The minimal polynomial of seven Pauli strings on two qubits

Each site has a spin ½ with Pauli matrices X, Y, Z, and a string is a product of these. Without writing a matrix, find the lowest eigenvalue E₀ of
  (a) H = −2X₂ + Z₂ + Z₁X₂ − X₁Z₂ + 2Z₁Z₂ − X₁Y₂ + 2Z₁Y₂
  (b) H = X₂ − Z₂ − Z₁X₂ + X₁Z₂ + Z₁Z₂ − X₁Y₂ + Z₁Y₂
  (c) H = −2X₂ − Z₂ − 2Z₁X₂ + 2X₁Z₂ − 2Z₁Z₂ − X₁Y₂ + Z₁Y₂

Bounds are rounded outwards (lower ones down, upper ones up). Percentages come from the rounded numbers as printed, and are rounded up.

(a) In H², only commuting pairs leave cross terms:
  2(−2X₂)(Z₁X₂) = −4Z₁
  2(Z₂)(−X₁Z₂) = −2X₁
  2(Z₂)(2Z₁Z₂) = 4Z₁
  2(Z₁X₂)(−X₁Z₂) = −2Y₁Y₂
  2(Z₁X₂)(−X₁Y₂) = 2Y₁Z₂
  2(−X₁Z₂)(2Z₁Y₂) = 4Y₁X₂
  2(2Z₁Z₂)(−X₁Y₂) = −4Y₁X₂
Multiplying on,
  H² = 16 − 2X₁ − 2Y₁Y₂ + 2Y₁Z₂
  H³ = −32X₂ + 18Z₂ + 20Z₁X₂ − 20X₁Z₂ + 32Z₁Z₂ − 18X₁Y₂ + 32Z₁Y₂ + 12X₁X₂ + 2Y₂ + 2Y₁
  H⁴ = 268 − 64X₁ − 64Y₁Y₂ + 64Y₁Z₂

Try H⁴ = a + bH + cH² + dH³. Four of the coefficients require
  X₁: −2c = −64
  X₁X₂: 12d = 0
  constant: a + 16c = 268
  X₂: −2b − 32d = 0
The only solution is a = −244, b = 0, c = 32, d = 0, and it fits every string. No lower degree works, so the eigenvalues are exactly the roots of x⁴ − 32x² + 244. The largest x² is 16 + 2√3 ≈ 19.4641, so E₀ = −√(16 + 2√3).

For comparison, take the state (unnormalized, with Z = 1 on ↑):
  2i|↑↑⟩ + 6|↑↓⟩ + (−5 − i)|↓↑⟩ + (−4 − 2i)|↓↓⟩ on sites 1 and 2, with ⟨X₂⟩ = ⟨X₁Z₂⟩ = 22/43, ⟨Z₂⟩ = −13/43, ⟨X₁Y₂⟩ = 14/43, ⟨Z₁X₂⟩ = −22/43, ⟨Z₁Y₂⟩ = −18/43, ⟨Z₁Z₂⟩ = −19/43
This gives ⟨H⟩ = −2·(22/43) − 13/43 − 22/43 − 22/43 + 2·(−19/43) − 14/43 + 2·(−18/43) = −189/43 ≤ −4.3953. So −4.4119 ≤ E₀ ≤ −4.4118, and that state misses at most 0.38% of E₀.

(b) The cross terms are
  2(X₂)(−Z₁X₂) = −2Z₁
  2(−Z₂)(X₁Z₂) = −2X₁
  2(−Z₂)(Z₁Z₂) = −2Z₁
  2(−Z₁X₂)(X₁Z₂) = −2Y₁Y₂
  2(−Z₁X₂)(−X₁Y₂) = −2Y₁Z₂
  2(X₁Z₂)(Z₁Y₂) = −2Y₁X₂
  2(Z₁Z₂)(−X₁Y₂) = −2Y₁X₂
Multiplying on,
  H² = 7 − 4Z₁ − 2X₁ − 2Y₁Y₂ − 2Y₁Z₂ − 4Y₁X₂
  H³ = 11X₂ − 13Z₂ − 15Z₁X₂ + 15X₁Z₂ + 15Z₁Z₂ − 13X₁Y₂ + 11Z₁Y₂ − 2Y₂ − 2X₁X₂ − 2Y₁
  H⁴ = 93 − 56Z₁ − 28X₁ − 28Y₁Y₂ − 28Y₁Z₂ − 56Y₁X₂

Try H⁴ = a + bH + cH² + dH³. Four of the coefficients require
  Z₁: −4c = −56
  Y₂: −2d = 0
  constant: a + 7c = 93
  X₂: b + 11d = 0
The only solution is a = −5, b = 0, c = 14, d = 0, which fits every string and gives x⁴ − 14x² + 5. The largest x² is 7 + 2√11 ≈ 13.6332, so E₀ = −√(7 + 2√11).

For comparison, take the state:
  (2 − i)|↑↑⟩ + (1 − 3i)|↑↓⟩ − 7|↓↑⟩ + (3 − i)|↓↓⟩ on sites 1 and 2, with ⟨X₂⟩ = −16/37, ⟨Z₂⟩ = 17/37, ⟨X₁Y₂⟩ = 22/37, ⟨X₁Z₂⟩ = −20/37, ⟨Z₁X₂⟩ = 26/37, ⟨Z₁Y₂⟩ = −12/37, ⟨Z₁Z₂⟩ = −22/37
This gives ⟨H⟩ = −16/37 − 17/37 − 26/37 − 20/37 − 22/37 − 22/37 − 12/37 = −135/37 ≤ −3.6486. So −3.6924 ≤ E₀ ≤ −3.6923, and that state misses at most 1.2% of E₀.

(c) The cross terms are
  2(−2X₂)(−2Z₁X₂) = 8Z₁
  2(−Z₂)(2X₁Z₂) = −4X₁
  2(−Z₂)(−2Z₁Z₂) = 4Z₁
  2(−2Z₁X₂)(2X₁Z₂) = −8Y₁Y₂
  2(−2Z₁X₂)(−X₁Y₂) = −4Y₁Z₂
  2(2X₁Z₂)(Z₁Y₂) = −4Y₁X₂
  2(−2Z₁Z₂)(−X₁Y₂) = 4Y₁X₂
Multiplying on,
  H² = 19 + 12Z₁ − 4X₁ − 8Y₁Y₂ − 4Y₁Z₂
  H³ = −62X₂ − 51Z₂ − 82Z₁X₂ + 58X₁Z₂ − 50Z₁Z₂ − 27X₁Y₂ + 19Z₁Y₂ + 16Y₂ − 12X₁X₂ + 4Y₁
  H⁴ = 601 + 456Z₁ − 152X₁ − 304Y₁Y₂ − 152Y₁Z₂

Try H⁴ = a + bH + cH² + dH³. Four of the coefficients require
  Z₁: 12c = 456
  Y₂: 16d = 0
  constant: a + 19c = 601
  X₂: −2b − 62d = 0
The only solution is a = −121, b = 0, c = 38, d = 0, which fits every string and gives x⁴ − 38x² + 121 = (x² − 4x − 11)(x² + 4x − 11). The factor x² + 4x − 11 first vanishes at −2 − √15 ≈ −5.87 and x² − 4x − 11 first vanishes at 2 − √15 ≈ −1.87. The lowest root is −2 − √15 ≈ −5.8730.

Dividing out that root leaves q(x) = x³ + (−2 − √15)x² + (−19 + 4√15)x − 22 + 11√15, with q(E₀) = −240 − 32√15, and the projector on the lowest level is
  q(H)/q(E₀) = (1/4)[1 + (2/11 + 6√15/55)X₂ + (6/11 − √15/165)Z₂ + (7/11 + 8√15/165)Z₁X₂ + (−1/11 − 4√15/33)X₁Z₂ + (−1/11 + 8√15/55)Z₁Z₂ + (√15/15)X₁Y₂ + (2/11 − √15/11)Z₁Y₂ + (√15/5)Z₁ − (√15/15)X₁ − (2√15/15)Y₁Y₂ − (√15/15)Y₁Z₂ + (−4/11 + 8√15/165)Y₂ + (3/11 − 2√15/55)X₁X₂ + (−1/11 + 2√15/165)Y₁].
Its trace is 4·(1/4) = 1, the number of ground states, and each coefficient in the bracket is that string's mean over them. As a check, ⟨H⟩ = −2·(2/11 + 6√15/55) − 6/11 + √15/165 − 2·(7/11 + 8√15/165) + 2·(−1/11 − 4√15/33) − 2·(−1/11 + 8√15/55) − √15/15 + 2/11 − √15/11 = −2 − √15.